Quantum Max Cut on a triangle-free graph with 10 vertices and 12 edges, with weights

On 10 qubits, hᵢⱼ = (1 − SWAPᵢⱼ)/2 projects on a singlet. Bound the top eigenvalue λ of Σ w hᵢⱼ over the 12 edges:
w = 3 on 3–7, 6–7, 7–8
w = 2 on 1–2, 4–5, 9–10
w = 1 on 1–8, 2–3, 3–4, 5–6, 6–10, 8–9

Bounds are rounded outwards (lower ones down, upper ones up). Percentages come from the printed bounds, and the share of λ that the matching achieves is rounded down.

Any state's score bounds λ from below. A maximum cut, {1,3,5,6,8,10} | {2,4,7,9}, misses 1–8, 5–6, 6–10, and scores 18/2 as a product state. Singlets on the matching 1–2, 4–5, 6–7, 9–10 leave 1/4 on the other edges, and score 9 + 12/4 = 12.

From above, a star of d edges has Σh ≤ (d+1)/2, so the positive parts of 2⟨h⟩ − 1 form a fractional matching. Its dual, yᵢ + yⱼ ≥ w with y = 3 on {7} and 1 on {1,2,4,5,9,10} (0 elsewhere), gives λ ≤ (21 + 9)/2 = 15.

Squares of Hermitian operators are nonnegative, and expand by h² = h and {hᵢⱼ, hᵢₖ} = (hᵢⱼ + hᵢₖ − hⱼₖ)/2. Images are under the 6 symmetries generated by (1 2)(3 8)(4 9)(5 10) and (1 4 10)(2 5 9)(3 6 8).
  (3 − 2(h₁,₂ + h₁,₈))² = 9 − 6(h₁,₂ + h₁,₈) − 2h₂,₈, weight 1, 6 images
  (2 − (h₃,₇ + h₆,₇ + h₇,₈))² = 4 − 2(h₃,₇ + h₆,₇ + h₇,₈) − 0.5(h₃,₆ + h₃,₈ + h₆,₈), weight 9
The weighted sum is ≥ 0, with constant 6×9 + 9×4 = 90. Dropping non-edges, each coefficient of −h should reach 6w:
  1–2, 4–5, 9–10: 2×6 = 12
  1–8, 2–3, 3–4, 5–6, 6–10, 8–9: 6
  3–7, 6–7, 7–8: 9×2 = 18
So λ ≤ 90/6 = 15.

Diagonalization certifies 13.68155 ≤ λ ≤ 13.68156. Measured from the lower end, the stars are 9.6% off and these squares 9.6%. At level k of a hierarchy, a semidefinite program finds the best sum of squares of degree-k polynomials in Paulis or swaps:
  Pauli level 1 (10 moments): λ ≤ 17.9662, 31% off
  swap level 1 (126 moments): λ ≤ 13.8206, 1.0% off
  Pauli level 2 (126 moments, 0.1 s): λ ≤ 13.7148, 0.24% off
  swap level 1 plus products of two edges (310 moments, 0.2 s): λ ≤ 13.68177, 0.0016% off

Uncertified ⟨h⟩ at swap level 1 (in brackets, the top eigenstate), for one edge of each symmetry class: 0.93 (0.98) on 1–2, 0.40 (0.31) on 1–8, 0.65 (0.66) on 3–7.

Total spin 5 scores 0. For each lower total spin S, the top eigenvalue, and its bound from swap level 1 with ⟨hS²⟩ = S(S+1)⟨h⟩ imposed:
  S = 4, irrep [9,1], dimension 10 − 1 = 9: x/2 ≈ 6.312, where x² − 15x + 30 = 0; bound 6.312
  S = 3, irrep [8,2], dimension 45 − 10 = 35: 8.811; bound 9.283
  S = 2, irrep [7,3], dimension 120 − 45 = 75: 11.258; bound 12.026
  S = 1, irrep [6,4], dimension 210 − 120 = 90: 13.682; bound 13.783
  S = 0, irrep [5,5], dimension 252 − 210 = 42: 13.205; bound 13.538
Only S = 1 has a bound reaching λ.

By the printed squares alone, the matching achieves 12/15 ≥ 80.0% of λ.